Completing the square for a linear rotor in an axial field

(a) A linear rotor has H = L² + V with V = −6 cos θ, in units of its rotational constant. E₀ is its lowest energy with L_z = 2. Bound E₀ from below by factorizing H, and from above by a trial state.
(b) As in (a), with V = −16 cos θ.

Bounds are rounded outwards (lower ones down, upper ones up). Gaps, and the percentages by which bounds miss, come from the rounded numbers as printed.

(a) Writing ψ = f(θ) sin²θ e^(2iϕ) turns H into −∇² + V on f, where ∇²f = f″ + 5f′ cot θ, with weight sin⁵θ, and V gains the constant 6. With c = cos θ ∈ [−1, 1] and the constant 6 included, V = 6 − 6c.

For real W(θ), integrating ‖f′ + Wf‖² by parts gives H = A†A + U, with A = d/dθ + W and U = V + div W − W², where div W = W′ + 5W cot θ. As A†A ≥ 0, E₀ ≥ inf U, and a number lies under U if the difference can be written with no negative term.

With W = a sin θ, U = a²c² + (6a − 6)c + 6 − a², and inf U is largest near a = 0.920. For W = (9/10) sin θ,
  div W = 27c/5 and W² = 81/100 − 81c²/100
  U = 81c²/100 − 3c/5 + 519/100
  U − 4571/900 = 81c²/100 − 3c/5 + 1/9 = (81/100)(c − 10/27)² ≥ 0
so E₀ ≥ 4571/900 > 5.0788.

Upper bound. The mean energy of any trial state is at least E₀. Take f = 1 + c, so that f′ = −sin θ. Averaging over the normalized measure, ⟨cⁿ⁺²⟩/⟨cⁿ⟩ = (n + 1)/(n + 7) and odd moments vanish, so ⟨c²⟩ = 1/7. Then
  norm = ⟨c² + 2c + 1⟩ = 1/7 + 1 = 8/7
  kinetic = ⟨−c² + 1⟩ = −1/7 + 1 = 6/7
  potential = ⟨−6c³ − 6c² + 6c + 6⟩ = −6/7 + 6 = 36/7
and E₀ ≤ (6/7 + 36/7)/(8/7) = 21/4 = 5.25.

A more flexible state does better. Take f = 1 + c + 2c²/5, so that f′ = (−4c/5 − 1) sin θ. With ⟨c⁴⟩ = 1/21 as well,
  norm = ⟨4c⁴/25 + 4c³/5 + 9c²/5 + 2c + 1⟩ = 4/525 + 9/35 + 1 = 664/525
  kinetic = ⟨−16c⁴/25 − 8c³/5 − 9c²/25 + 8c/5 + 1⟩ = −16/525 − 9/175 + 1 = 482/525
  potential = ⟨−24c⁵/25 − 96c⁴/25 − 6c³ − 6c²/5 + 6c + 6⟩ = −32/175 − 6/35 + 6 = 988/175
and E₀ ≤ (482/525 + 988/175)/(664/525) = 1723/332 < 5.1898.

So 5.0788 ≤ E₀ ≤ 5.1898, a gap of 0.99% of the height above the bottom of the well (11.2). Numerically (uncertified) E₀ ≈ 5.18863. On the same scale the lower bound misses it by 0.98%, and the upper bounds 5.2500 and 5.1898 by 0.55% and 0.010%. In the numerical state, ⟨A†A⟩ makes up 3% of E₀ − 4571/900 and ⟨U − 4571/900⟩ the other 97%.

(b) With c = cos θ ∈ [−1, 1] and the constant 6 included, V = 6 − 16c.

With W = a sin θ, U = a²c² + (6a − 16)c + 6 − a², and inf U is largest near a = 2.00. For W = 2 sin θ,
  div W = 12c and W² = 4 − 4c²
  U = 4c² − 4c + 2
  U − 1 = 4c² − 4c + 1 = 4(c − 1/2)² ≥ 0
so E₀ ≥ 1.

With W = (bc + a) sin θ, U = b²c⁴ + 2abc³ + (a² − b² + 7b)c² + (−2ab + 6a − 16)c − a² − b + 6, and inf U is largest near a = 2.22 and b = −0.343. For W = (89/40 − 7c/20) sin θ,
  div W = −49c²/20 + 267c/20 + 7/20 and W² = −49c⁴/400 + 623c³/400 − 309c²/64 − 623c/400 + 7921/1600
  U = 49c⁴/400 − 623c³/400 + 761c²/320 − 437c/400 + 2239/1600
  U − 31/25 = (c − 1/3)²[(1 − c)(203/150 − 49c/400) + 187/9600] + (1/128)(c − 23/27)² + 683/583200 ≥ 0
so E₀ ≥ 31/25 = 1.24.

Upper bound. Take f = 1 + 2c, so that f′ = −2 sin θ. Averaging over the normalized measure, ⟨cⁿ⁺²⟩/⟨cⁿ⟩ = (n + 1)/(n + 7) and odd moments vanish, so ⟨c²⟩ = 1/7. Then
  norm = ⟨4c² + 4c + 1⟩ = 4/7 + 1 = 11/7
  kinetic = ⟨−4c² + 4⟩ = −4/7 + 4 = 24/7
  potential = ⟨−64c³ − 40c² + 8c + 6⟩ = −40/7 + 6 = 2/7
and E₀ ≤ (24/7 + 2/7)/(11/7) = 26/11 < 2.364.

A more flexible state does better. Take f = 1 + 8c/3 + 2c², so that f′ = (−4c − 8/3) sin θ. With ⟨c⁴⟩ = 1/21 as well,
  norm = ⟨4c⁴ + 32c³/3 + 100c²/9 + 16c/3 + 1⟩ = 4/21 + 100/63 + 1 = 25/9
  kinetic = ⟨−16c⁴ − 64c³/3 + 80c²/9 + 64c/3 + 64/9⟩ = −16/21 + 80/63 + 64/9 = 160/21
  potential = ⟨−64c⁵ − 440c⁴/3 − 1024c³/9 − 56c²/3 + 16c + 6⟩ = −440/63 − 8/3 + 6 = −230/63
and E₀ ≤ (160/21 − 230/63)/(25/9) = 10/7 < 1.429.

So 1.240 ≤ E₀ ≤ 1.429, a gap of 1.1% of the height above the bottom of the well (17.3). Numerically (uncertified) E₀ ≈ 1.3001. On the same scale the lower bounds 1.000 and 1.240 miss it by 1.7% and 0.35%, and the upper bounds 2.364 and 1.429 by 6.1% and 0.75%. In the numerical state, and for the last W, ⟨A†A⟩ makes up 2% of E₀ − 31/25 and ⟨U − 31/25⟩ the other 98%.